An off-centre donor in a parabolic wire and a parallel magnetic field

The confinement has ω_x = 0.5 and ω_y = 0.5, and B = 0.5 lies along z. In effective atomic units and without spin, H = ½(p + A)² + 0.125(x − 2)² + 0.125y² − 1/r, with A = (−0.25y, 0.25x, 0). Enclose E, the lowest level with even parity under z → −z, in the 3D continuum.

Bounds, including intermediate ones, are rounded outwards (lower ones down, upper ones up), and each ε up to which W ≥ 0 is proved is rounded down. Gaps and percentages come from the printed numbers.

Expanded, H = H₀ − 1/r with H₀ = ½p² + (5/32)ρ² − ½x + 0.25L_z + 0.5, where ρ² = x² + y². Its normal modes have Ω⁴ − 0.75Ω² + 0.0625 = 0, or Ω = 0.3090 and 0.8090, and motion along z is free. So its spectrum in the sector starts at E₀ ≈ 0.5590.

By the diamagnetic inequality, 0.425(p + A)² − 1/r ≥ −0.5/0.85. The rest of H is at least 0.1972, so E ≥ −0.3911. Giving 0.27p² to the attraction puts its level n = 1 at −0.5/0.54. Then H₀ − 0.27p² has Ω⁴ − 0.4125Ω² + 0.006602 = 0, or Ω = 0.1291 and 0.6291; and a classical minimum of −27/130, so it's at least 0.1714. Together, E ≥ −0.7546. From above, the trial function e^(−λr) with nℓ, m = 1s, 0 has ⟨H⟩ = 0.5λ² − λ + 0.5 + 0.3125/λ², and λ = 1.3 gives E ≤ 0.2300.

To prove E ≥ ε, show that H − ε has no negative eigenvalue. For a share t of the kinetic energy, write H − ε = [t(p² + λ²)/2 − 1/r] + W. The bracket is diagonal in the Sturmians, which are Coulomb functions with the common exponent λ and ⟨1/r⟩ = 1. Its entries are tλn − 1, with n = radial nodes + ℓ + 1, so only the first few are negative. If W ≥ 0, then W ≥ WP(PWP)⁻¹PW for any projector P (Aronszajn), and with P on a few Sturmians that leaves a finite matrix. For one function φ, with w = ⟨s, Wφ⟩ on each Sturmian s, the determinant changes sign, so that one negative eigenvalue is lifted, if ⟨φ, Wφ⟩ + Σw²/(tλn − 1) < 0. Sturmians left out of a table have w = 0.

Take t = 0.42, λ = 1.5 and ε = −0.16. Then H₀ − 0.21p² has Ω⁴ − 0.4875Ω² + 0.0141016 = 0, or Ω = 0.17573 and 0.67573; and a classical minimum of −21/190, so it's at least 0.31520. That is at least ε + tλ²/2 = 0.3125, so W ≥ 0. For the single Sturmian φ with nℓ, m = 1s, 0, which L_z annihilates,
  Wφ = [0.87/r − 0.465 + (5/32)ρ² − ½x]φ.
The table has each operator's element between s and φ at λ = 1. By scaling, w is their sum with the weights −0.465/1.5 = −0.31, 0.15625/1.5³ ≈ 0.046296 and −0.5/1.5² ≈ −0.22222, plus 0.87 for s = φ.
s (nℓ, m) | overlap | ρ² | x | w | tλn − 1 | w²/(tλn − 1)
1s, 0 | 1 | 2 | 0 | 0.6526 | −0.37 | −1.151
2s, 0 | −√2/2 | −3√2 | 0 | 0.02279 | 0.26 | 0.0020
2p, 1 | 0 | 0 | −1 | 0.2222 | 0.26 | 0.1899
2p, −1 | 0 | 0 | 1 | −0.2222 | 0.26 | 0.1899
3s, 0 | 0 | 2√3 | 0 | 0.1604 | 0.89 | 0.02891
3p, 1 | 0 | 0 | 1/2 | −0.1111 | 0.89 | 0.01387
3p, −1 | 0 | 0 | −1/2 | 0.1111 | 0.89 | 0.01387
3d, 0 | 0 | −√6 | 0 | −0.1134 | 0.89 | 0.01445
4s, 0 | 0 | −1 | 0 | −0.04630 | 1.52 | 0.0014
4d, 0 | 0 | 1 | 0 | 0.04630 | 1.52 | 0.0014
The last column and ⟨φ, Wφ⟩ = 0.6526 add up to −0.043 < 0. That lifts the bracket's only negative entry, so E ≥ −0.16.

Now P takes all Sturmians with n ≤ N. The upper bound is Rayleigh–Ritz's in the same shells, with its own λ, and both are checked in interval arithmetic.
N | functions | λ | t | lower | upper | gap/binding | seconds, given λ
1 | 1 | 1.6 | 0.38 | −0.15 | 0.23 | 0.72 | 0.01
2 | 4 | 1.5 | 0.35 | −0.034 | 0.080 | 0.21 | 0.01
3 | 10 | 2 | 0.22 | 0.004 | 0.050 | 0.087 | 0.02
5 | 35 | 2 | 0.216 | 0.0251 | 0.0317 | 0.012 | 0.03
7 | 84 | 2 | 0.215 | 0.02804 | 0.02901 | 0.0018 | 0.08
10 | 220 | 2 | 0.214 | 0.028548 | 0.028609 | 1.2e-4 | 0.4
14 | 560 | 2.5 | 0.148 | 0.0285854 | 0.0285875 | 4.0e-6 | 2
With E₀ ≈ 0.55901699, the binding energy obeys 0.5304294 ≤ E₀ − E ≤ 0.5304316, and relative gaps use its lower end. The earlier lower bounds fall short of the best upper one by 79% (diamagnetic inequality), 148% (shared kinetic energy) and 36% (one-function projection).

Perturbation theory from −1/2 adds 0.8125 at first order, and −0.3499 (ℓ = 0), −0.5625 (ℓ = 1) and −125/1536 (ℓ = 2) at second order. Its total, −0.681, is below the best lower bound by 134% of the binding energy.

Keeping only the lowest angular momenta, at N = 10 and the same λ, with t searched afresh:
max ℓ | its weight in ψ at N = 14 (uncertified) | lower | upper
0 | 0.7458 | −0.17 | 0.22
1 | 0.2023 | −0.005 | 0.066
2 | 0.0372 | 0.0200 | 0.042
3 | 0.0109 | 0.0261 | 0.0327
4 | 0.0027 | 0.02783 | 0.0300

At N = 10 and λ = 2, a small t leaves more Sturmians with tλn < 1, and a large t makes W ≥ 0 fail sooner:
t | 1/(tλ) | W ≥ 0 is proved up to ε = | lower
0.02 | 25.0 | 0.5108 | none found
0.05 | 10.0 | 0.4381 | 0.0210
0.1 | 5.00 | 0.3160 | 0.02833
0.214 | 2.34 | 0.0310 | 0.028548
0.42 | 1.19 | −0.5248 | −0.525

The best Ritz function's moments (uncertified), with the first trial's in brackets, are ⟨1/r⟩ ≈ 0.916 (1.30), ⟨x²⟩ ≈ 1.62 (0.592), ⟨y²⟩ ≈ 0.602 (0.592), ⟨z²⟩ ≈ 1.15 (0.592), ⟨x⟩ ≈ 0.873 (0) and ⟨L_z⟩ ≈ −0.208 (0).

Other levels, bounded the same way:
sector | level | lower | upper | level − E ≥ | ≤
odd in z | 1 | 0.3619 | 0.3690 | 0.3333 | 0.3405

Varying the offset, which leaves E₀ the same:
offset | binding at least | at most
0.2 | 0.85419 | 0.85423
1.2 | 0.73148 | 0.73149
2 | 0.53042 | 0.53044
2.6 | 0.37093 | 0.37124